The saturation field of the Hubbard model on the chain of edge-sharing hexagons

Spin-½ electrons move on an infinite one-dimensional lattice with sites A, B, C and D in each cell. Each cell's bonds, with the far end's cell offset in brackets, are of two types:
  α (legs): A–B, C–D, B–A(1), D–C(1)
  β (rungs): A–C
Coordination numbers are 3 for A and C, and 2 for B and D.

  H = −Σ_bonds t T_ij + Σ_sites (U/2) q_i²,

with T_ij = Σ_σ (c†_iσ c_jσ + h.c.) and q_i = n_i − 1. Here t = 1 and U = 2. There is n = 1 electron per site. A field adds −ω times the total Sᶻ. What is the least ω = ω_c at which the state with all spins up is a ground state?

Bounds are rounded outwards (lower ones down, upper ones up), and Lanczos's values of Δ up. Percentages come from the printed bounds.

A lower bound on ω_c. The polarized state cannot hop, and is an eigenstate of H with energy 0 per site. If one flipped spin changes H by Δ, a dilute gas of them wins for ω < −Δ. Apply 2 S⁻_A − S⁻_B − 2 S⁻_C + S⁻_D, summed over the cells R with phase exp(ikR) at k = 0. Lanczos's recursion from this state has the diagonal elements 0, 2, 850/429, ≈2.0291, ≈1.9860 and squared couplings 10.4, 6.6, ≈9.0812, ≈5.1610. Numbers marked ≈ are rounded from exact fractions, which the later steps use. Two vectors give Δ = 1 − √(1 + 10.4) ≤ −2.3763, and further ones −2.9152, −3.1877 and −3.2723.
A larger basis has every configuration, up to translation, that H reaches in a few steps from a flip within one site. With 160 of them, the lowest Δ is about −3.341 at k = 0, −3.311 at π/6, −3.221 at π/3, −3.076 at π/2, −2.885 at 2π/3, −2.672 at 5π/6 and −2.541 at π. At k = 0 the proved bounds are:
steps | configurations | ω_c is at least
1 | 14 | 2.3870
2 | 30 | 2.9168
3 | 48 | 3.2014
4 | 64 | 3.2797
6 | 96 | 3.3281
9 | 144 | 3.3403
12 | 192 | 3.3417
The flip can also fall apart. A hole at k = 0 changes H by at most −1.5615, and a distant down electron at k = 0 by at most −1.5615, so ω_c ≥ 3.123, which is no better.

An upper bound. Spread the terms of one cell of H − ωSᶻ over equivalent places in a cluster operator h, or in several (I, II, …). The whole is then a positive sum of symmetric copies of these, so if all spins up is lowest in each, it is an exact ground state. The table has the least ω for which this was proved, with each type of term's total shared equally and with the shares optimized. In equal sharing, each of several clusters counts once for every symmetric copy that it has per cell. The equivalent sites are A ~ C and B ~ D. Sites are named by position, so B1 is site B of cell 1.
row | sites | bonds | equal weights | optimized | excess over 3.3417 | seconds
(a) | A0 C0; A0 B0 | 1β; 1α | 5.083 | 4.197 | 26% | 0.1
(b) | A0 B0 C0 | 1α 1β | 5.009 | 3.906 | 17% | <0.1
(c) | A0 B0 C0 D0 | 2α 1β | 3.847 | 3.847 | 15% | <0.1
(d) | B0 A1 B1 C1 | 2α 1β | 4.822 | 3.784 | 13% | 0.1
(e) | A0 B0 C0 D0 A1 | 3α 1β | 4.165 | 3.680 | 10% | 0.3
(f) | A0 B0 A1 B1 C1 | 3α 1β | 4.632 | 3.663 | 9.6% | 0.3
(g) | A0 B0 C0 D0 A1 C1 | 4α 2β | 3.617 | 3.617 | 8.2% | 0.5
(h) | A0 B0 A1 B1 C1 A2 | 4α 1β | 4.769 | 3.591 | 7.5% | 0.7
(i) | A0 B0 C0 D0 A1 B1 C1 | 5α 2β | 3.851 | 3.565 | 6.7% | 3
(j) | A0 B0 D0 A1 B1 C1 D1 | 5α 1β | 4.411 | 3.580 | 7.1% | 2

Row (a), with sites numbered from 1 as listed, has bonds β 12 in I and α 12 in II. At ω = 4.2, take
  h on I = −T_12 + 1.461(q_1² + q_2²)/2 − 2.8(Sᶻ_1 + Sᶻ_2)/2.
  h on II = −4 T_12 + 0.539 q_1² + 2 q_2² − 5.6 Sᶻ_1 − 8.4 Sᶻ_2.
All spins up has −1.4 and −7. With Sᶻ lower by ½, 1, 3/2, … the lowest levels exceed that by about 0.43, 0.001, 1.83, 2.80 on I; 0.52, 0.006, 7.77, 14.00 on II. So ω_c ≤ 4.2. The table's 4.197 has a separate certificate, not shown, with less rounded coefficients.

Row (b) has bonds α 12, β 13. At ω = 3.91, take
  h = −4 T_12 − T_13 + 2.364 q_1² − 0.364 q_3² + 2 q_2² − 6.385 Sᶻ_1 − 1.435 Sᶻ_3 − 7.82 Sᶻ_2.
All spins up has −7.82. The levels exceed that by about 0.002, 0.005, 0.97, 2.25, 10.13, 15.64. So ω_c ≤ 3.91. The table's 3.906 has a separate certificate.

Row (e) has bonds α 12 25 34, β 13. At ω = 3.69, take
  h = −2.317 T_12 − 1.483 T_25 − 0.2 T_34 − T_13 + 1.326 q_1² + 0.441 q_3² + 0.233 q_5² + 2.133 q_2² − 0.133 q_4² − 4.046 Sᶻ_1 − 1.615 Sᶻ_3 − 1.719 Sᶻ_5 − 6.991 Sᶻ_2 − 0.389 Sᶻ_4.
All spins up has −7.38. The levels exceed that by about 0.005, 0.008, 0.09, 0.36, 1.06, 1.55, 3.56, 4.93, 10.87, 14.76. So ω_c ≤ 3.69. The table's 3.680 has a separate certificate.

Row (g) has bonds α 12 25 34 46, β 13 56. At ω = 3.62, take
  h = −4(T_12 + T_25 + T_34 + T_46)/4 − (T_13 + T_56)/2 + 2(q_1² + q_3² + q_5² + q_6²)/4 + 2(q_2² + q_4²)/2 − 7.24(Sᶻ_1 + Sᶻ_3 + Sᶻ_5 + Sᶻ_6)/4 − 7.24(Sᶻ_2 + Sᶻ_4)/2.
All spins up has −7.24. The levels exceed that by about 0.15, 0.002, 0.66, 0.87, 1.58, 1.88, 3.24, 4.29, 7.20, 9.29, 12.21, 14.48. So ω_c ≤ 3.62. The table's 3.617 has a separate certificate.

Row (i) is best, and equal weights reach only 3.617. Result: 3.3417 ≤ ω_c ≤ 3.565. So no larger complex can lie more than 0.2233 per flip below the best of the trial states. The upper bound comes from row (i), by a separate certificate that is not shown.